Stability against breakup of charges (+3, −1, −1, −1, −1) of masses (10, 10, 2, 2, 1)

Five point charges move in continuous three-dimensional space, with H = Σ pᵢ²/2mᵢ + Σᵢ<ⱼ qᵢqⱼ/rᵢⱼ and ħ = 1. Particles 1 to 5 have charges +3, −1, −1, −1, −1 and masses 10, 10, 2, 2, 1. E is the bottom of the spectrum, at zero total momentum, with identical particles symmetric in space. Labels such as 12 name groups of particles. Is there a bound state, and by how much?

All bounds are rounded outwards (lower ones down, upper ones up). Percentages come from the printed numbers and, except the first trial function's, are rounded down.

By the HVZ theorem the continuum starts at the lowest breakup into two fragments. A trial energy proves binding only against lower bounds on those. A fragment with no attraction counts as 0, and a pair with attraction −g/r and ν = 1/mᵢ + 1/mⱼ has −g²/(2ν). Triples are bounded below by a verified local energy (Barta) or by their pairs, and quadruples by a splitting into triples. Upper bounds come from Gaussians or from their own breakups. Rounded outwards:
12: g = 3, ν = 0.2, energy −22.5
13, 14: g = 3, ν = 0.6, energy −7.5
15: g = 3, ν = 1.1, energy [−4.09091, −4.09090]
123, 124: [−26.28256, −26.23596], at least 16% below its pair 12
125: [−24.46512, −24.41962], at least 8.5% below its pair 12
134: [−12.13264, −12.11123], at least 61% below its pair 13
135, 145: [−9.64776, −9.62758], at least 28% below its pair 13
1234: [−28.09165, −27.90704]
1235, 1245: [−26.95795, −26.84056]
1345: [−12.90701, −12.78915]

The breakups, up to symmetry, are:
fragments | their charges | energy
1234 + 5 | 0, −1 | [−28.09165, −27.90704]
1235 + 4 | 0, −1 | [−26.95795, −26.84056]
123 + 45 | +1, −2 | [−26.28256, −26.23596]
125 + 34 | +1, −2 | [−24.46512, −24.41962]
345 + 12 | −3, +2 | −22.5
1345 + 2 | 0, −1 | [−12.90701, −12.78915]
134 + 25 | +1, −2 | [−12.13264, −12.11123]
135 + 24 | +1, −2 | [−9.64776, −9.62758]
235 + 14 | −3, +2 | −7.5
234 + 15 | −3, +2 | [−4.09091, −4.09090]
2345 + 1 | −4, +3 | 0
The lowest is 1234 + 5.

A first trial function is exp(−Σ aᵢⱼrᵢⱼ²), with a₁₂ = 63, a₁₃ = a₁₄ = 2.3, a₁₅ = 0.014 and the rest zero. Its kinetic energy is (3/2)Σaν ≈ (3/2)(63 × 0.2 + 2 × 2.3 × 0.6 + 0.014 × 1.1) ≈ 23.06. Each ⟨1/r⟩ is √(8/(πΩ)), where Ω is the pair's resistance in a network of conductances aᵢⱼ: Ω₁₂ = 0.01587, Ω₁₃ = Ω₁₄ = 0.4348, Ω₁₅ = 71.43, Ω₂₃ = Ω₂₄ = 0.4507, Ω₂₅ = 71.44, Ω₃₄ = 0.8696, Ω₃₅ = Ω₄₅ = 71.86. The potential energy is −3 × 12.67 − 6 × 2.420 − 3 × 0.1888 + 2 × 2.377 + 0.1888 + 1.711 + 2 × 0.1882 ≈ −46.07. The total, about −23.01, is 18% short of −28.09165.

Sums of such Gaussians, symmetrized and with every aᵢⱼ locally optimized as a random search adds terms, under a growing cap on their widths, give in ball arithmetic the upper bounds U. Margins are relative, and rounded down.
Gaussians | U | margin below −28.09165 | below −27.90704 (no proof) | seconds
1 | −23.715 | −15.6% | −15.1% | 0.08
4 | −27.452 | −2.28% | −1.64% | 0.3
12 | −27.827 | −0.943% | −0.287% | 1.0
35 | −27.89987 | −0.683% | −0.0257% | 2.3
100 | −27.90683 | −0.658% | −7.53×10⁻⁴% | 5.9
300 | −27.90721 | −0.657% | 6.09×10⁻⁴% | 29

The best U is 1.7×10⁻⁴ below the fragments' own upper bound, but two upper bounds prove nothing. Binding stays unproved until 1234 + 5 can be shown to lie above −27.90721. A separate splitting of H into triples gives E ≥ −28.263, so the binding energy is at most 0.356.

In the last trial state (⟨1/r⟩ is rounded so as to raise the energy, and ⟨r⟩ is uncertified):
pairs | qᵢqⱼ | ⟨1/r⟩ | ⟨r⟩ | ⟨r⟩ of the pair alone
12 | −3 | 14.860 | 0.101 | 0.100
13, 14 | −3 | 3.1625 | 0.503 | 0.300
15 | −3 | 0.015546 | 81.8 | 0.550
23, 24 | +1 | 2.9794 | 0.509 | –
25 | +1 | 0.015547 | 81.8 | –
34 | +1 | 1.7840 | 0.755 | –
35, 45 | +1 | 0.015546 | 81.8 | –